The band edge of a layered potential

(a) A particle on the line has H = −d²/dx² + V (ħ²/2m = 1). V is periodic, and each period has layers of widths w = (1/2, 1/2, 1/2, 1/2, 1/2) and heights h = (0, 2, 3, 6, 1). Enclose the bottom E₀ of the spectrum.
(b) As in (a), with h = (0, 2, 3, 6, 3).
(c) As in (a), with h = (0, 2, 3, 6, 8).

Bounds are rounded outwards (lower ones down, upper ones up), the free gap is rounded down, and the rank-one test's sum is rounded up. Percentages come from the rounded numbers as printed.

(a) The bottom belongs to a periodic function, and H ≥ V + W′ − W² for any W. The mean of V is μ = (1 + 3/2 + 3 + 1/2)/(5/2) = 12/5, an upper bound. With W′ = μ − V, W passes the interfaces at 0, 6/5, 7/5, 11/10, −7/10, 0 plus a constant, so centring it gives E₀ ≥ 12/5 − (21/20)² = 519/400 > 1.297.

On one period −d²/dx² ≥ Δ(1 − |1⟩⟨1|), with Δ ≤ 4π²/(Σw)², the free gap, and |1⟩ the normalized constant. By Cauchy–Schwarz, H ≥ E if E < Δ and Σw/(h + Δ − E) ≤ Σw/Δ. Here 16π²/25 > 25/4 = Δ, and E = 11/6 passes the rank-one test: 6/53 + 6/77 + 6/89 + 6/125 + 6/65 ≤ 0.3989 ≤ 2/5. So E₀ ≥ 11/6 > 1.833.

For an upper bound let g be periodic with mean zero and g″ = V − μ, so that ∫Vg = −∫g′². At depth t in each layer, the first-order correction is
  g = 3/10 + 3t/5 − 6t²/5: ∫g′² = 3/50, ∫g² = 123/2000
  g = 3/10 − 3t/5 − t²/5: ∫g′² = 37/150, ∫g² = 7/500
  g = −1/20 − 4t/5 + 3t²/10: ∫g′² = 43/200, ∫g² = 1427/48000
  g = −3/8 − t/2 + 9t²/5: ∫g′² = 43/200, ∫g² = 3047/48000
  g = −7/40 + 13t/10 − 7t²/10: ∫g′² = 283/600, ∫g² = 219/16000
In all ∫g′² = 29/24, ∫g² = 1751/9600 and ∫(V − μ)g² = 37/500. So 1 + (4/5)g gives E₀ ≤ 12/5 + (−29/25 + 148/3125)/(5/2 + 1751/15000) < 1.975.

So 1.833 ≤ E₀ ≤ 1.975, a gap of 33% of the depth below V's mean (0.436). Numerically (uncertified) E₀ ≈ 1.9639. On the same scale the lower bounds 1.297 and 1.833 miss it by 153% and 30%, and the upper bounds 2.400 and 1.975 by 100% and 2.5%.

(b) The mean of V is μ = (1 + 3/2 + 3 + 3/2)/(5/2) = 14/5, an upper bound. With W′ = μ − V, W passes the interfaces at 0, 7/5, 9/5, 17/10, 1/10, 0 plus a constant, so centring it gives E₀ ≥ 14/5 − (9/10)² = 199/100 = 1.99.

Here 16π²/25 > 25/4 = Δ, and E = 11/5 passes the rank-one test: 10/81 + 10/121 + 10/141 + 10/201 + 10/141 ≤ 0.3977 ≤ 2/5. So E₀ ≥ 11/5 = 2.2.

At depth t in each layer, the first-order correction is
  g = 1/5 + t − 7t²/5: ∫g′² = 19/150, ∫g² = 341/6000
  g = 7/20 − 2t/5 − 2t²/5: ∫g′² = 14/75, ∫g² = 109/4000
  g = 1/20 − 4t/5 + t²/10: ∫g′² = 169/600, ∫g² = 763/48000
  g = −13/40 − 7t/10 + 8t²/5: ∫g′² = 67/600, ∫g² = 3253/48000
  g = −11/40 + 9t/10 + t²/10: ∫g′² = 271/600, ∫g² = 493/48000
In all ∫g′² = 139/120, ∫g² = 1709/9600 and ∫(V − μ)g² = 247/6000. So 1 + g gives E₀ ≤ 14/5 + (−139/120 + 247/6000)/(5/2 + 1709/9600) < 2.383.

So 2.200 ≤ E₀ ≤ 2.383, a gap of 43% of the depth below V's mean (0.428). Numerically (uncertified) E₀ ≈ 2.3719. On the same scale the lower bounds 1.990 and 2.200 miss it by 89% and 40%, and the upper bounds 2.800 and 2.383 by 100% and 2.6%.

(c) The mean of V is μ = (1 + 3/2 + 3 + 4)/(5/2) = 19/5, an upper bound. With W′ = μ − V, W passes the interfaces at 0, 19/10, 14/5, 16/5, 21/10, 0 plus a constant, so centring it gives E₀ ≥ 19/5 − (8/5)² = 31/25 = 1.24.

Here 16π²/25 > 25/4 = Δ, and E = 13/5 passes the rank-one test: 10/73 + 10/113 + 10/133 + 10/193 + 10/233 ≤ 0.3955 ≤ 2/5. So E₀ ≥ 13/5 = 2.6.

At depth t in each layer, the first-order correction is
  g = −1/20 + 2t − 19t²/10: ∫g′² = 421/600, ∫g² = 2623/48000
  g = 19/40 + t/10 − 9t²/10: ∫g′² = 19/200, ∫g² = 4403/48000
  g = 3/10 − 4t/5 − 2t²/5: ∫g′² = 38/75, ∫g² = 19/1500
  g = −1/5 − 6t/5 + 11t²/10: ∫g′² = 157/600, ∫g² = 4223/48000
  g = −21/40 − t/10 + 21t²/10: ∫g′² = 127/200, ∫g² = 3863/48000
In all ∫g′² = 11/5, ∫g² = 131/400 and ∫(V − μ)g² = 223/1500. So 1 + (3/4)g gives E₀ ≤ 19/5 + (−33/16 + 669/8000)/(5/2 + 1179/6400) < 3.063.

So 2.600 ≤ E₀ ≤ 3.063, a gap of 61% of the depth below V's mean (0.765). Numerically (uncertified) E₀ ≈ 3.0351. On the same scale the lower bounds 1.240 and 2.600 miss it by 235% and 57%, and the upper bounds 3.800 and 3.063 by 100% and 3.6%.